Choosing N-representability conditions beyond P, Q and G: 10 electrons in 8 orbitals of the cation O=C=C=[OH+] with its O1–C2 bond stretched to 2.80 Å

The cation C₂HO₂⁺ (SMILES O=C=C=[OH+], with its heavy atoms numbered from the left), with its O1–C2 bond stretched from 1.14 to 2.80 Å. It lies in the xy plane. Bond lengths in Å: C2–C3 1.34. We keep 10 electrons in 8 atom-centred combinations of RHF/cc-pVDZ orbitals, and freeze the other 18. They are 1 = sp(C2), 2 = s(O1), 3 = p(O1), 4 = pz(O1), 5 = p(C2), 6 = p(C3), 7 = pz(C2), 8 = p′(O1).

H = Σ h_pq E_pq + ½ Σ (pq|rs)(E_pq E_rs − δ_qr E_ps), where E_pq = a_p†a_q + b_p†b_q, and a and b annihilate up and down electrons. Our bounds are for this finite model, defined by these rounded integrals, with h_pq = h_qp, (pq|rs) = (qp|rs) = (rs|pq) and all others zero. Repulsion integrals under 2 were replaced by their mean field. All energies are in millihartree.
h11 = −3511, h22 = −5670, h33 = −4998, h44 = −4998, h55 = −3127, h66 = −2508, h77 = −3147, h88 = −5039, h12 = −6, h13 = −2, h15 = −56, h16 = 15, h18 = 31, h23 = −5, h25 = −3, h26 = 1, h28 = −95, h35 = 6, h36 = 3, h47 = 11, h56 = −133, h58 = 2, h68 = 1
(11|11) = 664, (11|22) = 217, (11|33) = 213, (11|44) = 213, (11|55) = 564, (11|66) = 287, (11|77) = 576, (11|88) = 224, (22|22) = 801, (22|33) = 772, (22|44) = 772, (22|55) = 183, (22|66) = 130, (22|77) = 186, (22|88) = 774, (33|33) = 802, (33|44) = 722, (33|55) = 181, (33|66) = 129, (33|77) = 184, (33|88) = 724, (44|44) = 802, (44|55) = 181, (44|66) = 129, (44|77) = 184, (44|88) = 724, (55|55) = 618, (55|66) = 340, (55|77) = 557, (55|88) = 187, (66|66) = 657, (66|77) = 326, (66|88) = 132, (77|77) = 625, (77|88) = 191, (88|88) = 807
(15|15) = 90, (16|16) = 3, (17|17) = 98, (23|23) = 158, (24|24) = 158, (28|28) = 157, (34|34) = 40, (38|38) = 40, (48|48) = 40, (56|56) = 6, (57|57) = 32, (67|67) = 2
(11|12) = −6, (11|15) = 9, (11|18) = −2, (11|25) = −2, (11|28) = 31, (11|56) = −14, (22|15) = 9, (22|18) = −12, (22|28) = 2, (22|35) = −3, (22|47) = −4, (22|56) = −2, (22|58) = −2, (33|15) = 9, (33|18) = −11, (33|35) = −3, (33|47) = −3, (33|56) = −2, (33|58) = −2, (44|15) = 9, (44|18) = −11, (44|35) = −2, (44|47) = −4, (44|56) = −2, (44|58) = −2, (55|12) = −6, (55|15) = −10, (55|18) = −2, (55|23) = 2, (55|25) = −3, (55|28) = 22, (55|35) = −2, (55|47) = −2, (55|58) = −2, (66|12) = −3, (66|15) = 7, (66|16) = −4, (66|23) = 3, (66|28) = 11, (66|56) = −6, (77|12) = −6, (77|16) = −3, (77|18) = −2, (77|25) = −2, (77|28) = 23, (77|47) = −2, (77|56) = −3, (88|12) = 2, (88|15) = 10, (88|18) = −13, (88|35) = −2, (88|47) = −3, (88|56) = −2, (88|58) = −2
(12|28) = −4, (15|16) = −11, (15|23) = 4, (15|28) = 2, (15|56) = −3, (17|24) = 4, (17|27) = −2, (17|48) = 2, (17|57) = −5, (17|67) = −6, (18|28) = 3

How cheaply can we bound the energy E of the lowest singlet to within 1.5? The variational 2-RDM (two-electron reduced density matrix) lower bound, or bootstrap, is a semidefinite program. Its unknowns are the one- and two-body moments (expectation values), and it minimizes ⟨H⟩ under conditions that the true state meets. The moments that it finds, the minimizer, need not be those of any state. They can be taken real, and averaged over spin rotations and the changes of orbitals' signs that leave H unchanged. We start with the sum rules ⟨N⟩ = 10, ⟨E_pq N⟩ = 10⟨E_pq⟩ and ⟨S²⟩ = 0, and with ⟨O†O⟩ ≥ 0 for every O that removes two electrons (the P condition), adds two (Q) or moves one (G). At each step we try further conditions, going on to larger ones, up to a limit, if none gains much. We shortlist them by their results, and from that list keep the cheapest that meets the target, or else the cheapest that gains at least half as much as the best.

For orbital 1, say, α1 = a1†a1, β1 = b1†b1, α1′ = 1 − α1, n1 = E11, m1 = 2 − n1, q1 = n1 − 1, S1 is its spin, and z1 and s1 project on zero and single occupation. A configuration lists the number of electrons in each orbital. The upper bound comes from a truncated configuration-interaction (CI) trial state, here multireference CISD (up to two electrons moved from 12211111 or 12210211), at −26476.70. Its main configurations, with their weights rounded down, are 12211111 66.9%, 12210211 20.2%, 12212011 7.2%, 12111112 1.6%, 22210111 1.2%, 22211110 0.52%. We build several such states with the help of full CI, which is affordable here, and pick one with a small error. Full CI also guides the search, by showing how much is left to gain. Numbers are computed in floating point unless they are called proved. Proved bounds are rounded outwards. Unproved energies and gains can be off by 1 in their last digit, as we round them so that they add up. Working uses the printed numbers, an expectation value given without working uses the unrounded moments, and a 0 may be a small number rounded.

Step 1. P, Q and G give −26502.93, which leaves a gap of 26.23. We show a few of the moments, rounded, in units of 10⁻³. We mostly pick ones that differ a lot from the trial state's, or that a test below depends on.
moment | meaning | trial state | minimizer
q1 | excess electrons in sp(C2) | 21 | 403
s1 | sp(C2) singly occupied | 969 | 547
s4 | pz(O1) singly occupied | 998 | 608
q1q8 | excess electrons in sp(C2) times excess electrons in p′(O1) | −12 | −205
q6q7 | excess electrons in p(C3) times excess electrons in pz(C2) | 0 | −94
S6·S7 | spin correlation of p(C3) and pz(C2) | −119 | −8
E71² | a pair from sp(C2) to pz(C2) | 0 | −161
Against the trial state, the minimizer changes the terms of H that move no electrons by −1.7. Among the others, it saves most on moving a pair from sp(C2) to pz(C2) (−15.8), then a pair from sp(C2) to p(C2) (−6.2), then an electron from sp(C2) to p′(O1) (−4.8).

Erdahl's T1 condition is ⟨O†O + OO†⟩ ≥ 0 for any sum O of products of three annihilators. The three-body terms cancel. T2 is like T1, but for products of a creator followed by two annihilators. The negative eigenvalues of the whole T1 matrix, over spin orbitals, add up to −1477 in those units, with most weight on products of the orbitals 568 (8%), 567 (7%), 178 (7%) and 188 (6%). Those of T2 add up to −7332, led by 8†17 (4%), 1†18 (2%), 8†47 (2%) and 8†56 (2%).

To find the numbered tests, we scan thousands of simple inequalities at the minimizer, and pick a few that it breaks, favouring short ones with a large estimated gain.

(1) X = q1 + q8, the electrons in sp(C2) and p′(O1) less 2, takes integer values, so X² ≥ X.
⟨X⟩ = ⟨q1 + q8⟩ = 403 + (−22) = 381
⟨X²⟩ = ⟨2 − s1 − s8 + 2 q1q8⟩ = 2000 − 547 − 800 + 2(−205) = 243
⟨½X(X − 1)⟩ = ½(243) − ½(381) = −69, which is impossible. The trial state gives 2.1.

(2) An odd number of electrons in p(C2), p(C3) and pz(C2) leaves a net spin. With Y = q5 + q6 + q7 and T = S5 + S6 − S7, Y + 2Tz is odd, so its square is at least 1, and averaging over rotations gives 3Y² + 4T² ≥ 3.
⟨Y²⟩ = ⟨3 − s5 − s6 − s7 + 2 q5q6 + 2 q5q7 + 2 q6q7⟩ = 3000 − 739 − 755 − 617 + 2(−240) + 2(72) + 2(−94) = 365
⟨T²⟩ = ⟨¾ s5 + ¾ s6 + ¾ s7 + 2 S5·S6 − 2 S5·S7 − 2 S6·S7⟩ = ¾(739) + ¾(755) + ¾(617) + 2(−526) − 2(90) − 2(−8) ≈ 367
⟨3Y² + 4T² − 3⟩ = 3(365) + 4(367) − 3000 = −437, which is impossible. The trial state gives 593. Mixing in 437/1030 ≈ 42% of the trial state would repair it, so alone it can close at most that much of the gap.

(3) This tests the spins and occupations of p(C2), p(C3) and pz(C2) with the T2 operators u = a7†a5a6, v = b7†b5a6 and w = b7†a5b6, writing (u,v) for ⟨u†v + vu†⟩.
(u,u) = ⟨α5α6α7′ + α5′α6′α7⟩ = ⟨¼ + ¼ q5q6 − ¼ q5q7 − ¼ q6q7 + ⅓ S5·S6 − ⅓ S5·S7 − ⅓ S6·S7⟩ = 250 + ¼(−240) − ¼(72) − ¼(−94) + ⅓(−526) − ⅓(90) − ⅓(−8) ≈ −7.2, which is already impossible
(v,v) = ⟨β5α6β7′ + β5′α6′β7⟩ = ⟨¼ + ¼ q5q6 − ¼ q5q7 − ¼ q6q7 − ⅓ S5·S6 − ⅓ S5·S7 + ⅓ S6·S7⟩ = 250 + ¼(−240) − ¼(72) − ¼(−94) − ⅓(−526) − ⅓(90) + ⅓(−8) ≈ 338
(w,w) = ⟨α5β6β7′ + α5′β6′β7⟩ = ⟨¼ + ¼ q5q6 − ¼ q5q7 − ¼ q6q7 − ⅓ S5·S6 + ⅓ S5·S7 − ⅓ S6·S7⟩ = 250 + ¼(−240) − ¼(72) − ¼(−94) − ⅓(−526) + ⅓(90) − ⅓(−8) = 403.5
(u,v) = ⟨a5†b7†b5a7⟩ = ⟨−⅔ S5·S7⟩ = −⅔(90) = −60
(u,w) = ⟨a6†b7†b6a7⟩ = ⟨−⅔ S6·S7⟩ = −⅔(−8) ≈ 5.3
(v,w) = ⟨−a5†b6†b5a6⟩ = ⟨⅔ S5·S6⟩ = ⅔(−526) ≈ −351
For O = 5u + 3v + 2w, (O,O) = 25(−7.2) + 9(338) + 4(403.5) + 30(−60) + 20(5.3) + 12(−351) = −1430, which is impossible. The trial state gives 277. So alone it can close at most 1430/1707 ≈ 84% of the gap.

Braces limit O to some orbitals. Three sets in braces give the orbitals for each of O's three factors. Doublet or quartet limits O to that spin. We can ask that a few orbitals have a positive reduced density matrix, with only the electron numbers and spins that the other orbitals can complete. Its higher moments are new unknowns, shared with any other condition on those orbitals.
A condition's cost is its number of Lagrange multipliers: one for an equation or inequality, and r(r + 1)/2 for each spin block with r rows, which makes 6304 for P, Q and G. Its least eigenvalue is that of its matrix at the current minimizer, in the moments' units, with a row for each distinct product of operators. Its gain is the rise in the bound when we add it and solve again. A density matrix has a row for each allowed state. Higher moments are chosen to make the least eigenvalue as large as possible, even where kept conditions share them.
To search for good orbitals for a type of condition, we estimate the gains of many choices, solve with up to three of the most promising, and list the best. Other candidates may just take the orbitals of a numbered test. In all we solve with 14 conditions, and list 10.
condition | cost | least eigenvalue | gain
(3) alone | 1 | – | 3.25
(2) alone | 1 | – | 1.16
density matrix of {1,8} | 15 | −9.6 | 0.31
(1) for every choice of orbitals | 28 | – | 0.31
density matrix of {5,6,7} | 105 | −5.0 | 9.67
density matrix of {1,5,6} | 105 | −4.9 | 11.55
T2 on {1,5}†{1,5,6}{1,5,6} | 192 | −49 | 5.84
quartet T2 on {4,5,6,7}†{5,7,8}{6,7,8} | 300 | −37 | 0.80
quartet T1 on {1,3,4,5,6,7,8} | 630 | −31 | 2.08
doublet T2 on {1,5,6}†{1,5,7}{1,6,7} | 903 | −56 | 11.77
We keep the density matrix of {1,5,6}, and the gap falls to 14.68.

Step 2.
moment | meaning | trial state | minimizer
m3 | holes in p(O1) | 24 | 368
s4 | pz(O1) singly occupied | 998 | 637
m3q4 | holes in p(O1) times excess electrons in pz(O1) | 0 | 304
q4q7 | excess electrons in pz(O1) times excess electrons in pz(C2) | −2 | −209
E71² | a pair from sp(C2) to pz(C2) | 0 | −95

The negative eigenvalues of T1 add up to −1284, led by 178 (6%), 188 (6%), 567 (6%) and 356 (5%). Those of T2 add up to −6596, led by 8†17 (4%), 4†18 (3%), 1†18 (2%) and 1†48 (2%).

(4) X = m3 − q4 − q7, or 4 less the electrons in p(O1), pz(O1) and pz(C2), takes integer values, so X² ≥ X.
⟨X⟩ = ⟨m3 − q4 − q7⟩ = 368 − 306 − (−207) = 269
⟨X²⟩ = ⟨2 + m3 + 2 z3 − s4 − s7 − 2 m3q4 − 2 m3q7 + 2 q4q7⟩ = 2000 + 368 + 2(9) − 637 − 777 − 2(304) − 2(−89) + 2(−209) = 124
⟨½X(X − 1)⟩ = ½(124) − ½(269) = −72.5, which is impossible. The trial state gives 0.2.

(5) An odd number of electrons in p(O1) and pz(C2) leaves a net spin. With Y = m3 − 2 q4 − q7 and T = S3 + S7, Y + 2Tz is odd, so 3Y² + 4T² ≥ 3.
⟨Y²⟩ = ⟨5 + m3 + 2 z3 − 4 s4 − s7 − 4 m3q4 − 2 m3q7 + 4 q4q7⟩ = 5000 + 368 + 2(9) − 4(637) − 777 − 4(304) − 2(−89) + 4(−209) = 187
⟨T²⟩ = ⟨¾ s3 + ¾ s7 + 2 S3·S7⟩ = ¾(351) + ¾(777) + 2(−195) = 456
⟨3Y² + 4T² − 3⟩ = 3(187) + 4(456) − 3000 = −615, which is impossible. The trial state gives 58.

We solve with 12 conditions, and list 7.
condition | cost | least eigenvalue | gain
(5) alone | 1 | – | 0.12
density matrix of {3,4,7} | 105 | −1.5 | 0.45
quartet T1 on {1,3,4,5,6,7,8} | 630 | −19 | 0.32
density matrix of {1,5,6,7} | 902 | −1.0 | 6.18
doublet T2 on {1,5,6,7}†{6,7}{1,5,7} | 990 | −41 | 3.79
T2 on {1,3,5,6,8}†{1,8}{4,7} | 1030 | −67 | 1.05
quartet T2 on {1,3,5,6,8}†{4,7}{1,5,6,7,8} | 1035 | −74 | 0.77
We keep the density matrix of {1,5,6,7}, and the gap falls to 8.50.

Step 3. The unit is now 10⁻⁴.
moment | meaning | trial state | minimizer
m3 | holes in p(O1) | 243 | 3784
s4 | pz(O1) singly occupied | 9979 | 5622
q4q7 | excess electrons in pz(O1) times excess electrons in pz(C2) | −18 | −2524
q7q8 | excess electrons in pz(C2) times excess electrons in p′(O1) | 5 | 1546
E71² | a pair from sp(C2) to pz(C2) | −4 | −800

The negative eigenvalues of T1 add up to −11240, led by 477 (7%), 188 (6%), 568 (5%) and 177 (5%). Those of T2 add up to −57450, led by 8†17 (4%), 4†18 (3%), 1†48 (3%) and 1†18 (2%).

(6) This tests the amplitude for moving an electron from sp(C2) to p′(O1) with the T2 operators u = b7†a8b8, v = a7†a1a8, w = b7†b1a8 and x = b4†a1b1.
(u,u) = ⟨β7′α8β8 + β7α8′β8′⟩ = ⟨½ − ½ s8 − ½ q7q8⟩ = 301
(v,v) = ⟨α1α7′α8 + α1′α7α8′⟩ = ⟨¼ − ¼ q1q7 + ¼ q1q8 − ¼ q7q8 − ⅓ S1·S7 + ⅓ S1·S8 − ⅓ S7·S8⟩ = 1177
(w,w) = ⟨β1β7′α8 + β1′β7α8′⟩ = ⟨¼ − ¼ q1q7 + ¼ q1q8 − ¼ q7q8 − ⅓ S1·S7 − ⅓ S1·S8 + ⅓ S7·S8⟩ = 1921
(x,x) = ⟨α1β1β4′ + α1′β1′β4⟩ = ⟨½ − ½ s1 − ½ q1q4⟩ = 109
(u,v) = ⟨−a7†b8†b7a1⟩ = ⟨−⅙ E81 − ⅙ E81q7 − ⅓ E71E87⟩ = −349
(u,w) = ⟨b8†b1β7 − b8†b1α8⟩ = ⟨⅙ E81 − ½ E81n8 + ⅙ E81q7 − ⅙ E71E87⟩ = −478
(u,x) = 0
(v,w) = ⟨a1†b7†b1a7⟩ = ⟨−⅔ S1·S7⟩ = −1230
(v,x) = ⟨a8†b4†b1a7⟩ = ⟨⅓ E41E87 + ⅙ E81E47⟩ = 426
(w,x) = ⟨a8†b4†b7a1⟩ = ⟨⅙ E41E87 + ⅓ E81E47⟩ = −293
For O = 5u + 4v + 3w − 2x, (O,O) = 25(301) + 16(1177) + 9(1921) + 4(109) + 40(−349) + 30(−478) − 20(0) + 24(−1230) − 16(426) − 12(−293) = −17038, which is impossible. The trial state gives 6907. So alone it can close at most 17038/23945 ≈ 71% of the gap.

(7) An odd number of electrons in pz(O1) leaves a net spin. With Y = q4 + 2 q7 and T = 2 S2 + S4, Y + 2Tz is odd, so 3Y² + 4T² ≥ 3.
⟨Y²⟩ = ⟨5 − s4 − 4 s7 + 4 q4q7⟩ = 50000 − 5622 − 4(7921) + 4(−2524) = 2598
⟨T²⟩ = ⟨3 s2 + ¾ s4 + 4 S2·S4⟩ = 3(7) + ¾(5622) + 4(0) = 4237.5
⟨3Y² + 4T² − 3⟩ = 3(2598) + 4(4237.5) − 30000 = −5256, which is impossible. The trial state gives 102.

We solve with 14 conditions, and list 10.
condition | cost | least eigenvalue | gain
(7) alone | 1 | – | 0.04
(6) alone | 1 | – | 0.24
density matrix of {2,4,7} | 105 | −20 | 0.09
doublet T2 on {4,7,8}†{1,4,8}{1,4,8} | 378 | −1095 | 0.71
quartet T1 on {1,3,4,5,6,7,8} | 630 | −100 | 0.12
quartet T2 on {1,5,7,8}†{1,5,7,8}{4,5,7,8} | 820 | −730 | 0.60
density matrix of {1,5,7,8} | 902 | −14 | 3.46
density matrix of {1,4,7,8} | 902 | −31 | 2.78
doublet T2 on {1,5,6,7}†{6,7}{1,5,7} | 990 | 12 | 0.00
T2 on {1,7,8}†{1,4,7,8}{1,4,7,8} | 1347 | −917 | 0.99
The last addition has cut the gain of doublet T2 on {1,5,6,7}†{6,7}{1,5,7} from 3.79 to 0.00. We keep the density matrix of {1,5,7,8}, and the gap falls to 5.04.

Step 4.
moment | meaning | trial state | minimizer
m3 | holes in p(O1) | 243 | 2680
s4 | pz(O1) singly occupied | 9979 | 7698
E81 | an electron from sp(C2) to p′(O1) | 1843 | 2340
E81q5 | an electron from sp(C2) to p′(O1), times excess electrons in p(C2) | −297 | −657
E81E53 | electrons from sp(C2) to p′(O1) and from p(O1) to p(C2) | 203 | 2041
Against the trial state, the minimizer changes the terms of H that move no electrons by +11.1. Among the others, it saves most on moving an electron from sp(C2) to p′(O1) (−3.6), then a pair from sp(C2) to pz(C2) (−3.2), then an electron from pz(O1) to pz(C2) (−2.5).

The negative eigenvalues of T1 add up to −7822, led by 568 (6%), 156 (6%), 778 (5%) and 488 (5%). Those of T2 add up to −39975, led by 8†17 (4%), 1†48 (3%), 1†78 (3%) and 4†17 (3%).

(8) This tests the amplitude for moving an electron from sp(C2) to p′(O1) with the T2 operators u = b1†a5a6, v = b8†a5a6 and w = b8†a3a6.
(u,u) = ⟨β1′α5α6 + β1α5′α6′⟩ = ⟨¼ − ¼ q1q5 − ¼ q1q6 + ¼ q5q6 + ⅓ S1·S5 + ⅓ S1·S6 + ⅓ S5·S6⟩ = 180
(v,v) = ⟨α5α6β8′ + α5′α6′β8⟩ = ⟨¼ + ¼ q5q6 − ¼ q5q8 − ¼ q6q8 + ⅓ S5·S6 + ⅓ S5·S8 + ⅓ S6·S8⟩ = 47
(w,w) = ⟨α3α6β8′ + α3′α6′β8⟩ = ⟨¼ + ¼ q6 − ¼ q8 − ¼ m3q6 + ¼ m3q8 − ¼ q6q8 + ⅓ S3·S6 + ⅓ S3·S8 + ⅓ S6·S8⟩ = 3355
(u,v) = ⟨b8†b1 − b8†b1α5 − b8†b1α6⟩ = ⟨−⅙ E81 − ⅓ E81q5 − ⅓ E81q6 − ⅙ E51E85 − ⅙ E61E86⟩ = 172
(u,w) = ⟨−a5†b8†b1a3⟩ = ⟨−⅙ E51E83 − ⅓ E81E53⟩ = −640
(v,w) = ⟨a5†a3α6 − a5†a3β8⟩ = ⟨−⅙ E53 + ⅙ E53q6 − ⅓ E53q8 − ⅙ E63E56 − ⅙ E83E58⟩ = 142
For O = 6u − 6v + w, (O,O) = 36(180) + 36(47) + 3355 − 72(172) + 12(−640) − 12(142) = −10241, which is impossible. The trial state gives 9796.

We solve with 16 conditions, and list 9.
condition | cost | least eigenvalue | gain
T2 on {1,8}†{6}{3,5} | 46 | −166 | 0.12
density matrix of {1,4,7} | 105 | −14 | 0.35
T2 on {1,3,5,6,8}†{4,7}{4,7} | 225 | −316 | 0.10
quartet T1 on {1,3,4,5,6,7,8} | 630 | −143 | 0.23
quartet T2 on {1,5,8}†{1,5,6,7,8}{4,5,6,7,8} | 1035 | −308 | 0.17
doublet T2 on {4,7,8}†{1,5,6,8}{1,5,6,8} | 1176 | −441 | 0.21
T1 on {1,5,6,7}{5,6,7,8}{1,4,5,6,7} | 1980 | −316 | 1.76
quartet T2 on {1,7,8}†{1,4,5,6,7,8}{3,4,5,6,7,8} | 2016 | −320 | 0.33
T1 on {1,3,5,6,7,8} | 2695 | −361 | 1.93
The last addition has raised the gain of quartet T1 on {1,3,4,5,6,7,8} from 0.12 to 0.23. We keep T1 on {1,5,6,7}{5,6,7,8}{1,4,5,6,7}, and the gap falls to 3.28.

Step 5.
moment | meaning | trial state | minimizer
m3 | holes in p(O1) | 243 | 1672
q4 | excess electrons in pz(O1) | 10 | 1492
s4 | pz(O1) singly occupied | 9979 | 8314
E71² | a pair from sp(C2) to pz(C2) | −4 | −436
E83² | a pair from p(O1) to p′(O1) | −6 | −597

The negative eigenvalues of T1 add up to −3887, led by 156 (9%), 568 (5%), 567 (4%) and 137 (4%). Those of T2 add up to −22293, led by 8†17 (2%), 8†56 (2%), 4†17 (2%) and 4†78 (2%).

T2′ extends T2 by letting each of its two squares add its own single annihilators, on any of the same orbitals, to O.
We solve with 12 conditions, and list 7.
condition | cost | least eigenvalue | gain
quartet T1 on {1,2,3,4,5,6,8} | 630 | −81 | 0.01
quartet T2 on {1,5,6,8}†{1,5,6}{3,5,6,8} | 666 | −113 | 0.07
T1 on {1,3,5,6,7,8} | 2695 | −192 | 0.67
T2′ on {1,3,5,6} | 2928 | −186 | 0.22
T2 on {1,3,4,5,6,8}†{1,5}{1,5,6,7} | 3093 | −53 | 0.09
T1 on {1,3,4,5,6,7,8} | 6958 | −196 | 0.93
quartet T2 on {1,3,4,5,6,8}†{1,4,5,6,7,8}{3,4,5,6,7,8} | 8001 | −204 | 0.18
We keep T1 on {1,3,5,6,7,8}, and the gap falls to 2.61.

Step 6.
moment | meaning | trial state | minimizer
q4 | excess electrons in pz(O1) | 10 | 1165
s4 | pz(O1) singly occupied | 9979 | 8605
s8 | p′(O1) singly occupied | 9628 | 8219
E71² | a pair from sp(C2) to pz(C2) | −4 | −405
E84² | a pair from pz(O1) to p′(O1) | −7 | −606

The negative eigenvalues of T1 add up to −1845, led by 147 (7%), 117 (6%), 178 (6%) and 788 (5%). Those of T2 add up to −12351, led by 4†78 (4%), 4†17 (3%), 8†47 (3%) and 4†18 (3%).

condition | cost | least eigenvalue | gain
quartet T1 | 1596 | −12 | 0.00
quartet T2 on {1,4,7,8}†{1,4,6,7,8}{3,4,6,7,8} | 1830 | −188 | 0.01
T1 on {1,3,4,5,6,7,8} | 6958 | −196 | 0.26
doublet T2 on {1,3,4,5,7,8}†{1,4,7}{1,4,5,7,8} | 8001 | −294 | 0.10
all of T1 | 15792 | −198 | 0.35
T2′ on {1,4,7,8}†{1,4,6,7,8}{1,3,4,5,6,8} | 21385 | −403 | 0.19
quartet T2 | 25200 | −237 | 0.21
T2 on {1,3,4,5,6,7,8}†{4,5,6,7}{1,3,4,5,6,7,8} | 47341 | −256 | 0.63
We keep all of T1, and the gap falls to 2.26.

In one more step we solve with 4 conditions, but the one that we would keep narrows the gap by only 4%. We stop without it.

These six additions cost 22376, and fall short of the target. Leaving out each addition in turn would lose 0.00, 1.00, 1.56, 0.00, 0.00 and 0.35. For comparison, P, Q and G would leave 6.70 with all of T1 at a cost of 15792, or 5.35 with all of T2′ at a cost of 164856.

For the conditions that we kept, the Lagrange multipliers write H as a constant plus terms with nonnegative expectation values (a sum-of-squares certificate, too long to print). Rounding them and the trial state, checking in exact arithmetic and rounding the result outwards proves −26478.97 ≤ E ≤ −26476.70.
Evaluating the certificate in the trial state shows where the remaining gap is, rounded so as to add up: 0.17 in Q, 0.73 in G, 0.01 in the density matrix of {1,5,6}, 0.13 in the density matrix of {1,5,6,7}, 0.15 in the density matrix of {1,5,7,8} and 1.07 in all of T1. The other conditions have under 0.01 each. Full CI gives −26477.23, so 0.53 of the gap is the trial state's own error.